A screened interlayer exciton

For layers 0.25 apart with screening length r₀ = 3, the attraction is modelled as v = ∫₀^∞ e^(−t) dt/√(r² + 0.0625 + 9t²). In excitonic units the relative motion in the continuum plane has H = −½∇² + V, with V = −v. Enclose E, the lowest level with angular momentum m = 2.

Bounds are rounded outwards (lower ones down, upper ones up), and coefficients so as to lower each tangent and raise the parabola. Gaps and percentages come from the printed numbers.

On radial functions, with measure r dr, H = −½(d²/dr² + (1/r)d/dr) + 2/r² + V. Near 0, v ≈ 0.8926, and far out v ≈ 1/r − 9.03125/r³. Since V ≥ −1/r, the Coulomb level with no nodes, n = 5/2, gives E ≥ −1²/(2·2.5²) = −2/25. V is convex in 1/r, so it lies above its tangent at r = 7.8, −0.0148 − 0.7994/r. Hence E ≥ −0.0148 − 0.7994²/(2·2.5²) ≥ −0.066. V is concave in r², so it lies below the parabola −0.1365 + 0.0004258r² that touches at r = 10. Its frequency is ω = √0.0008516, so E ≤ −0.1365 + 3ω ≤ −0.0489.

The positive function ψ = r² (r + 1.7)^(0.459) exp(−0.356r) has
  Hψ/ψ = V − 0.063368 + 0.215/r + 0.838404/(r + 1.7) + 0.1241595/(r + 1.7)².
Interval arithmetic shows that this exceeds −0.0637 everywhere, so by Barta's theorem E does too.
Some values, each from the unrounded v:
r | r·v | V | tangent | parabola | Hψ/ψ
0.3 | 0.227 | −0.757 | −2.68 | −0.136 | 0.346
1 | 0.486 | −0.486 | −0.814 | −0.136 | −0.00730
2 | 0.659 | −0.329 | −0.415 | −0.135 | −0.0495
5 | 0.852 | −0.170 | −0.175 | −0.126 | −0.0629
7 | 0.902 | −0.129 | −0.129 | −0.116 | −0.0634
10 | 0.940 | −0.0940 | −0.0947 | −0.0939 | −0.0633
20 | 0.981 | −0.0490 | −0.0548 | 0.0338 | −0.0627
50 | 0.996 | −0.0199 | −0.0308 | 0.928 | −0.0627

Temple's E ≥ ⟨H⟩ − variance/(ρ − ⟨H⟩) needs a floor ρ under all but one level of m = 2. The tangent at r = 13, with n = 7/2, gives −0.00492 − 0.8961²/(2·3.5²) ≥ −0.0377. That is used as ρ. The trial φ = r² (1 + 0.41r)exp(−0.41r) has Hφ = r² (0.5043 − 0.0344605r)exp(−0.41r) + Vφ, so ⟨H⟩ ≈ 0.05043 − 0.11339 = −0.06296, the first term being kinetic, with variance 7.96e-6. Subtracting 7.96e-6/0.0253 gives E ≥ −0.06328.

Lehmann's and Ritz's bounds from r² (1 + αr)exp(−αr), with a geometric sequence of α chosen afresh in each row. The moments (uncertified) are Ritz's, and the variance is that of the mixture with the highest Temple bound. Gaps are relative to the binding at the best upper bound.
functions | first α | ratio | ⟨r⟩ | ⟨v⟩ | variance | lower | upper | gap/binding | seconds, given the α
1 | 0.41 | – | 9.20 | 0.113 | 8.0e-6 | −0.06328 | −0.06295 | 0.0052 | 0.005
2 | 0.39 | 2 | 9.50 | 0.111 | 5.5e-7 | −0.063063 | −0.063042 | 3.3e-4 | 0.006
3 | 0.39 | 1.5 | 9.47 | 0.111 | 2.2e-7 | −0.0630494 | −0.0630425 | 1.1e-4 | 0.007
5 | 0.4 | 1.2 | 9.51 | 0.111 | 4.2e-8 | −0.06304732 | −0.06304635 | 1.5e-5 | 0.009
8 | 0.3 | 1.3 | 9.52 | 0.111 | 8.8e-10 | −0.063046693 | −0.063046671 | 3.5e-7 | 0.01

So −0.063046693 ≤ E ≤ −0.063046671. Half of the variance comes from r < 3.2 with one function, and from r < 29 with 8. Relative to the binding energy, the earlier lower bounds fall short of the best upper one by 27% (Coulomb), 4.7% (tangent) and 1.0% (Barta).

Varying r₀:
r₀ | tangent | parabola | lower | upper
1.05 | −0.0766 | −0.0541 | −0.074695 | −0.074694
2.1 | −0.0707 | −0.0514 | −0.067969 | −0.067968
3 | −0.066 | −0.0489 | −0.063047 | −0.063046
4.2 | −0.0606 | −0.0459 | −0.057665 | −0.057664
8.4 | −0.04793 | −0.0379 | −0.045362 | −0.045361